Frustrated array of π junctions on the kagome lattice: moment bootstrap

On the infinite kagome lattice (corner-sharing triangles), each site has a phase θ and an integer charge n = −i∂/∂θ. A site has 4 neighbours. With θ_ij = θ_i − θ_j,
H = ½ Σ n_i² + (1/8) Σ_⟨ij⟩ cos θ_ij.
Bound the ground-state energy per site, e.

Bounds and proved ranges are rounded outwards (lower ends down, upper ends up). Gaps come from the rounded bounds.

A first lower bound is an uncertainty relation. Let C + iS = −(1/8) Σ_j exp i(θ − θ_j) around a site, so that C² + S² ≤ 1/4. For A = n − i(3/4)S, A†A ≥ 0 reads n² ≥ ¾C − (9/16)S². A site's energy is at least ½n² − ½C ≥ (9/32)C² − (1/8)C − 9/128, so e ≥ −97/1152.

Trial states give the upper bounds 0 from mean-field theory, which has n = 0; −0.00685 from a product of clusters of 3 sites.

The bootstrap works with the moments of a large periodic lattice's ground state, which stays a ground state when averaged over the space group, complex conjugation, the global phase and (θ, n) → (−θ, −n). Let 1 be a neighbour of site 0, with a prime for another such neighbour, and average over the choices. Products are Weyl-ordered. Then
e = ½⟨n²⟩ + ¼⟨cos(θ₀ − θ₁)⟩.
Minimizing this under constraints that the ground state obeys gives a lower bound. For any operators O, the matrix ⟨O†O′⟩ is positive (positivity), and ⟨[H, O]⟩ = 0 (stationarity). As no O can lower the energy, the matrix G(O, O′) = ½⟨O†[H, O′] + O′†[H, O]⟩ is positive too (stability). For example,
⟨[H, n₀ exp i(θ₀ − θ₁)]⟩ = 1/16 + (3/16)⟨cos(θ₁ − θ₁′)⟩ − ⟨n₀n₁ cos(θ₀ − θ₁)⟩ + ⟨n₀² cos(θ₀ − θ₁)⟩ − (1/16)⟨cos(2θ₀ − 2θ₁)⟩ − (3/16)⟨cos(2θ₀ − θ₁ − θ₁′)⟩ = 0
G(n, n) = −¼⟨cos(θ₀ − θ₁)⟩
G(exp(iθ), exp(iθ)) = 1/2
G(n exp(iθ), n exp(iθ)) = 1/8 + (3/2)⟨n²⟩ − ¼⟨cos(θ₀ − θ₁)⟩
G(exp(iθ), n exp(iθ)) = 1/4 + ⟨n²⟩

The first rung is positivity for the operators 1, n₀, and n_j and exp ±iθ_0j for the 4 neighbours j of site 0. Later rungs add stationarity and stability, which grow with the moments in use, and these groups of operators (not counting any that the first rung has):
phases (27 operators): exp iθ within three steps
far (28 operators): n and exp iθ_ij on bonds with an end within one step
two-step (28 operators): exp iθ_ik for two-step paths ijk that contain site 0
doubles (44 operators): exp 2iθ_ij on bonds at site 0, and exp ±i(θ_ji + θ_jk) for paths ijk that contain site 0
kicks (26 operators): exp iθ_i times 1, n_i, n_j or exp iθ_ij on the same bonds
currents (16 operators): n_i exp ±iθ_ij there
Each dual certificate is checked in interval arithmetic. Its residual is controlled by a priori bounds from ⟨n²⟩ ≤ 0.51, which holds because e is at most the energy of n = 0.

Each row keeps the earlier constraints. Where there was a choice, the first column shows the gap that each candidate would leave, and the best was taken. Gaps to −0.00685 are relative to the best trial state's gain over the state n = 0, which is 0.00685.
gap if added | added | moments | largest matrix | e ≥ | gap | seconds (other candidates excluded)
– | first rung | 11 | 14 | −0.03375 | 393% | 0.01
phases 393%, far 362%, two-step 281%, doubles 225%, kicks 160%, currents 161%, stationarity 393%, stability 393% | kicks | 33 | 26 | −0.01780 | 160% | 0.02
phases 157%, far 160%, two-step 160%, doubles 157%, currents 160%, stationarity 154%, stability 159% | stationarity | 33 | 26 | −0.01740 | 154% | 0.02
phases 151%, far 153%, two-step 154%, doubles 152%, currents 151%, stability 145% | stability | 111 | 26 | −0.01680 | 145% | 0.05
phases 139%, far 144%, two-step 145%, doubles 134%, currents 131% | currents | 111 | 30 | −0.01584 | 131% | 0.08
phases 126%, far 128%, two-step 119%, doubles 125% | two-step | 208 | 58 | −0.01499 | 119% | 0.2
phases 117%, far 118%, doubles 113% | doubles | 399 | 102 | −0.01459 | 113% | 0.7
phases 111%, far 112% | phases | 560 | 102 | −0.01448 | 111% | 0.9
– | far | 767 | 126 | −0.01446 | 111% | 2
The last rung has 77 stationarity equations. Its gap is 128% without currents, 117% without doubles, 115% without two-step, 113% without stability, 113% without stationarity, 112% without phases, 112% without kicks and still 111% without far.

Some optimal moments of the first and last rungs follow. They are uncertified, and quantities at an optimum use their unrounded values. Extremizing a moment on the last rung, with the energy held below the best trial state's, proves a range for it. A dash marks a first-rung moment that isn't in e.
moment | first rung | last rung | proved range
⟨n²⟩ | 0.042 | 0.028 | 0.020 to 0.066
⟨cos(θ₀ − θ₁)⟩ | −0.219 | −0.114 | −0.159 to −0.080
⟨n₀n₁⟩ | – | −0.007 | −0.021 to 0.009
⟨cos(2θ₀ − 2θ₁)⟩ | – | 0.003 | −0.022 to 0.029
At the last optimum, G(exp(iθ), n exp(iθ))² ≤ G(exp(iθ), exp(iθ)) G(n exp(iθ), n exp(iθ)) reads 0.278² ≤ 0.500 × 0.196. In all, −0.01446 ≤ e ≤ −0.00685. Fitted to the last rung's moments, the operator A ≈ n₀ + 0.12i Σ_j sin θ_0j + 0.0024i Σ_j sin 2θ_0j has ⟨A†A⟩ = 0.00042 before rounding, against 0.028 for its first term alone, so its square is a nearly tight constraint.

With kicks, stationarity, stability, currents and two-step added, at other Josephson couplings:
factor | e ≥ | trial state's e | ⟨n²⟩
1/4 | −0.00096 | −0.00047 | 0.0017 to 0.0035
1/2 | −0.0038 | −0.0018 | 0.006 to 0.017
2 | −0.057 | −0.024 | 0.04 to 0.22
4 | −0.181 | −0.095 | 0.09 to 0.49